A moment hierarchy for Mn₁₂ as a tube of 4 stacked triangles

All 12 sites are Mn²⁺ (s = 5/2). H = Σ J Sᵢ·Sⱼ over 21 bonds (model values, cm⁻¹):
J = 4 on 1–2, 1–3, 1–4, 2–3, 2–5, 3–6, 4–5, 4–6, 4–7, 5–6, 5–8, 6–9, 7–8, 7–9, 7–10, 8–9, 8–11, 9–12, 10–11, 10–12, 11–12
It has 2.2×10⁹ states and 12 site symmetries. Enclose its ground-state energy E₀.

Bounds, including those in the coupled state's steps, are rounded outwards (lower ones down, upper ones up). Gaps and percentages come from the printed bounds.

Luttinger–Tisza. As a matrix, J + diag(μ) ⪰ 0 for μ = 8 on {1,2,3,10,11,12} and 12 on {4…9}. Then H + ½Σ μSᵢ² is a sum of squares, and E₀ ≥ −½Σ μ s(s+1) = −½(6×8×8.75 + 6×12×8.75) ≥ −525.00. With s² instead, unentangled states have ⟨H⟩ ≥ −375.00.

Or split H into solvable pieces and their symmetry images, and add up the minima. S(A) sums the spins on the sites A:
  2 S(1,2,3)² ≥ 2×(1/2)×(3/2) = 1.5; likewise S(10,11,12)²
  2 S₄·S(1,7) ≥ −2×(5/2)×(5 + 1) = −30; likewise S₅·S(2,8), S₆·S(3,9), S₇·S(4,10), S₈·S(5,11) and S₉·S(6,12)
  2 S(4,5,6)² ≥ 2×(1/2)×(3/2) = 1.5; likewise S(7,8,9)²
  2 S₁·S₄ ≥ −2×(5/2)×(5/2 + 1) = −17.5; likewise S₂·S₅, S₃·S₆, S₇·S₁₀, S₈·S₁₁ and S₉·S₁₂
Pairs in several pieces get their full J: 2×2 = 4 on 1–4, 4–7 (and pairs equivalent by symmetry). Subtract the squares' s(s+1) terms, 24×8.75 = 210. So E₀ ≥ 2×1.5 − 6×30 + 2×1.5 − 6×17.5 − 210 = −489. Luttinger–Tisza's optimum would make 2 S₄·S(1,7) ≈ −35.0, below its minimum.

From above, couple spins of sizes a and b to c (a ⊗ b → c), step by step. In a coupled state Sᵢ acts as gᵢS(A) (projection theorem), with g = 1 at first. Joining A to B adds the energy K times the product S(A)·S(B), where K = Σ J gᵢgⱼ over the bonds between them:
  Align S(1,5) to 5: g = 1/2.
  Align S(4,8) to 5: g = 1/2.
  Align S(6,12) to 5: g = 1/2.
  Align S(7,11) to 5: g = 1/2.
  S(7,11) with S₁₀, 5 ⊗ 5/2 → 5/2: product (8.75 − 30 − 8.75)/2 = −15, K = 2×4×(1/2) = 4, energy −60; g scales by (30 − 15)/8.75 = 12/7 and −5/7.
  S(6,12) with S₉, 5 ⊗ 5/2 → 5/2: product (8.75 − 30 − 8.75)/2 = −15, K = 2×4×(1/2) = 4, energy −60; g scales by (30 − 15)/8.75 = 12/7 and −5/7.
  S₂ with S(6,9,12), 5/2 ⊗ 5/2 → 5: product (30 − 8.75 − 8.75)/2 = 6.25, K = 0, energy 0; g scales by 1/2 and 1/2.
  S(2,6,9,12) with S₃, 5 ⊗ 5/2 → 5/2: product (8.75 − 30 − 8.75)/2 = −15, K = 4×(1/2) + 4×(3/7) = 26/7, energy −390/7; g scales by (30 − 15)/8.75 = 12/7 and −5/7.
  S(1,5) with S(2,3,6,9,12), 5 ⊗ 5/2 → 5/2: product (8.75 − 30 − 8.75)/2 = −15, K = 2×4×(1/2)×(6/7) + 4×(−5/7)×(1/2) + 4×(1/2)×(36/49) = 170/49, energy −2550/49; g scales by (30 − 15)/8.75 = 12/7 and −5/7.
  S(1,2,3,5,6,9,12) with S(7,10,11), 5/2 ⊗ 5/2 → 5: product (30 − 8.75 − 8.75)/2 = 6.25, K = 4×(150/343)×(6/7) + 4×(−5/7)×(−180/343) + 4×(−180/343)×(6/7) = 2880/2401, energy < 7.4969; g scales by 1/2 and 1/2.
  S(1,2,3,5,6,7,9,10,11,12) with S(4,8), 5 ⊗ 5 → 0: product (0 − 30 − 30)/2 = −30, K = 6×4×(3/7)×(1/2) + 4×(−90/343)×(1/2) + 4×(75/343)×(1/2) = 1734/343, energy < −151.6618.
So E₀ ≤ −2×60 − 390/7 − 2550/49 + 7.4969 − 151.6618 < −371.92, with S = 0.

Matrix-product states of spin 0 keeping 10, 30, 100 and 300 multiplets (10 s) certify E₀ ≤ −416.69, −425.51, −426.04 and −426.05. From below, minimize ⟨H⟩ over moments that obey ⟨O†O⟩ ≥ 0 for O in a growing span of operators, and two commutator conditions that any ground state meets. Quadratics are Sᵢ·Sⱼ, Sᵢ×Sⱼ and the symmetric traceless tensors SᵢᵃSⱼᵇ (also with i = j). Gaps are relative to the best trial energy, −426.05:
  the identity and the 12 spins, which is Luttinger–Tisza with the best μ (10 moments, <0.1 s): E₀ ≥ −525.00, gap 23%
  + quadratics on the 21 bonds (101 moments, <0.1 s): E₀ ≥ −435.73, gap 2.3%
  + quadratics on 45 pairs within distance 2 (205 moments, 0.2 s): E₀ ≥ −433.95, gap 1.9%
  + quadratics on all 66 pairs (232 moments, 0.3 s): E₀ ≥ −433.62, gap 1.8%
  + ⟨[H, Sᵢ·Sⱼ×Sₖ]⟩ = 0 (232 moments, 0.2 s): E₀ ≥ −433.56, gap 1.8%
  + ⟨[O†, [H, O]]⟩ ≥ 0 (232 moments, 1 s): E₀ ≥ −431.84, gap 1.4%
  + Sᵢ(Sⱼ·Sₖ) and Sᵢ·Sⱼ×Sₖ on connected sites (1272 moments, 4 s): E₀ ≥ −426.98, gap 0.22%
So −35.582 ≤ E₀/12 ≤ −35.504. Entanglement gains at least −375 + 426.05 = 51.05 cm⁻¹, and the enclosure's width, 0.93, is 1.8% of that.

The quadratics gain 91.38 in reaching −433.62. That bound falls to −440.51 (8% of the gain lost) without Sᵢ·Sⱼ, falls to −502.40 (75% of the gain lost) without Sᵢ×Sⱼ and falls to −433.70 (under 1% of the gain lost) without the tensors.

Uncertified mean ⟨Sᵢ·Sⱼ⟩ in the last relaxation (trial state in brackets), for 63 of the 66 pairs:
  distance 1: −3.77 (−3.75) on 6 pairs like 1–2, −7.17 (−7.16) on 6 pairs like 1–4, −3.47 (−3.46) on 6 pairs like 4–5, −6.76 (−6.76) on 3 pairs like 4–7
  distance 2: 3.10 (3.09) on 12 pairs like 1–5, 5.72 (5.73) on 6 pairs like 1–7, 2.99 (2.98) on 6 pairs like 4–8
  distance 3: −2.88 (−2.89) on 12 pairs like 1–8
  distance 4: 2.71 (2.70) on 6 pairs like 1–11
The pieces' gap of 15% arises as the trial state's unrounded correlations give 2 S(1,2,3)² ≈ 7.4 against 1.5, 2 S₄·S(1,7) ≈ −27.8 against −30, 2 S(4,5,6)² ≈ 11.0 against 1.5 and 2 S₁·S₄ ≈ −14.3 against −17.5.

With ⟨H⟩ at most the trial energy, quadratics and commutators certify that in any ground state ⟨Sᵢ·Sⱼ⟩, averaged over the 6 pairs like 4–5, is in [−3.68, −3.24], out of [−8.75, 6.25]. Likewise S(S+1) ≤ 6.3, so the total spin is at most 2.